Moment hierarchy for a compass-type model on the simple cubic lattice, K = (1, 1)

Spins 1/2 with Pauli matrices σ = (X, Y, Z) sit on the infinite simple cubic lattice. Its 3D cell has one site (A), and A(1,0,0) is A shifted by (1,0,0) cells. Each cell's three bonds form two symmetry classes:
class 1, K₁ = 1: x-bonds A–A(1,0,0), A–A(0,1,0) (making sheets)
class 2, K₂ = 1: y-bond A–A(0,0,1) (making chains)
H = Σ K σᵞᵢσᵞⱼ counts each bond once. Here γ is the bond's own axis. Bound the ground-state energy per site, e.

Bounds and proved ranges are rounded outwards (lower ends down, upper ends up). Gaps and percentages come from the printed numbers.

Let k₁, k₂ be the means of ⟨σᵞσᵞ⟩ over each class. Then e = 2k₁ + k₂. Squares give a first bound. Products are symmetrized, so that anticommuting strings cancel, and a string outside H is bounded by ±1.
Call A site 0 and A(1,0,0), A(−1,0,0), A(0,1,0), A(0,−1,0), A(0,0,1), A(0,0,−1) sites 1 to 6, with T₁ = X₀X₁+X₀X₂+X₀X₃+X₀X₄ and T₂ = Y₀Y₅+Y₀Y₆. For V = 4.5 + T₁ + T₂,
  0 ≤ V² = 20.25 + 9T₁ + 9T₂ + T₁² + 2T₁T₂ + T₂².
On average T₁ = 4k₁, T₂ = 2k₂, T₁² ≤ 16, T₁T₂ = 0 and T₂² ≤ 4, so 36k₁ + 18k₂ ≥ −40.25.
Multiplying by 1/18 gives e ≥ −2.2362.

Any state bounds e from above. These repeat a unit along the given cell vectors, perhaps with commuting or disjoint gates on top, so that interval arithmetic can evaluate them on the infinite lattice.
optimized unit | repeated by | e ≤
two unentangled spins | (1,1,0) (1,−1,0) (0,0,1) | −2 + 10⁻⁶
two spins with 6 commuting gates exp(−iθSᶻSᶻ), one a bond, in local axes | (1,1,0) (1,−1,0) (0,0,1) | −2.0620
one 16-site cluster | (2,−1,−1) (1,2,1) (0,2,−2) | −2.0392
one 16-site cluster joined by four 4-site gates | (2,2,0) (2,−1,1) (1,−1,−2) | −2.0586

The matrix ⟨P†Q⟩ over any list of operators is positive semidefinite in every state. A ground state averaged over symmetries keeps its energy, so entries can be equated under translations and 16 point operations, and many vanish or coincide by spin symmetries and time reversal. Optimizing over the remaining entries, or moments, is a semidefinite program, whose dual certificate is verified in interval arithmetic. The list is centred on A, with 1 included, and reach is the sum of an operator's sites' distances from the centre, in bonds. For example, with A, A(1,0,0), A(0,0,1), A(−1,0,0) as sites 0 to 3, the matrix's real part includes
P \ Q | X₀ | X₁ | X₃ | iZ₀Y₂
X₀ | 1 | k₁ | k₁ | k₂
X₁ | k₁ | 1 | ⟨X₁X₃⟩ | 0
X₃ | k₁ | ⟨X₁X₃⟩ | 1 | 0
iZ₀Y₂ | k₂ | 0 | 0 | 1

rung | operators added (how many) | moments | e ≥ | relative gap to −2.0620 | uncertified k₁, k₂ | seconds
1 | X, Y, Z to reach 1 (21); H's own bond strings to reach 1 (6) | 5 | −2.2361 | 8.4% | −0.89, −0.45 | <0.1
2 | X, Y, Z to reach 5 (693); H's own bond strings to reach 5 (114) | 177 | −2.2361 | 8.4% | −0.89, −0.45 | 0.3
3 | other Pauli strings on bonds to reach 9 (4080) | 340 | −2.0725 | 0.51% | −0.96, −0.15 | 1
4 | products of spins two steps apart to reach 4 (1539) | 824 | −2.0695 | 0.36% | −0.96, −0.15 | 2
5 | three-spin products to reach 4 (1539) | 1220 | −2.0644 | 0.12% | −0.97, −0.13 | 5
6 | products of spins two steps apart to reach 6 (4401); three-spin products to reach 6 (6561) | 3266 | −2.0642 | 0.11% | −0.97, −0.13 | 42
Three-spin products live on connected triples.

Starting from rung 5's −2.0644, each group of operators is either dropped or extended by one shell, and the extensions' gains were used to choose rung 6:
operators | e ≥ if dropped | next reach (how many) | moments | e ≥ if extended
X, Y, Z | −2.0656 | not run | – | –
H's own bond strings | −2.0646 | 7 (264) | 1539 | −2.0644
other Pauli strings on bonds | −2.0652 | not run | – | –
products of spins two steps apart | −2.0652 | 6 (4401) | 1797 | −2.0643
three-spin products | −2.0695 | 5 (3159) | 1780 | −2.0643
Dropping three-spin products costs most, 0.0051 or 213% of that rung's gap. Adding other Pauli strings on bonds gained 0.1636 at first, but only 0.0008 of that is lost by dropping them now.

Rung 6 raises the −2.2362 worked out above to −2.0642, with a separate certificate that isn't printed. So −2.0642 ≤ e ≤ −2.0620, which is 0.0620 to 0.0642 below the unentangled state's −2. Diagonalizing 16 sites with periods (2,−1,−1) (1,2,1) (0,2,−2) gives an uncertified −2.0634. Minimizing and maximizing a mean under rung 5 and e ≤ −2.0620 bounds it too.
symmetry-averaged mean | rung 6, uncertified | best trial state | proved range
k₁ | −0.966 | −0.969 | −0.978 to −0.951
k₂ | −0.132 | −0.123 | −0.160 to −0.106

At other values of K₂, rung 5 and a state with commuting gates, its repeating unit and angles chosen afresh for each row, give these bounds, beside the rung's uncertified means:
K₂ | e ≥ | e ≤ | relative gap | k₁ | k₂
0.25 | −2.0040 | −2.0039 | 0.0050% | −1.00 | −0.03
0.5 | −2.0158 | −2.0155 | 0.015% | −0.99 | −0.06
0.75 | −2.0358 | −2.0350 | 0.039% | −0.98 | −0.10
1.25 | −2.1025 | −2.0964 | 0.29% | −0.94 | −0.17
1.5 | −2.1516 | −2.1381 | 0.63% | −0.91 | −0.22
2 | −2.2977 | −2.2422 | 2.5% | −0.76 | −0.39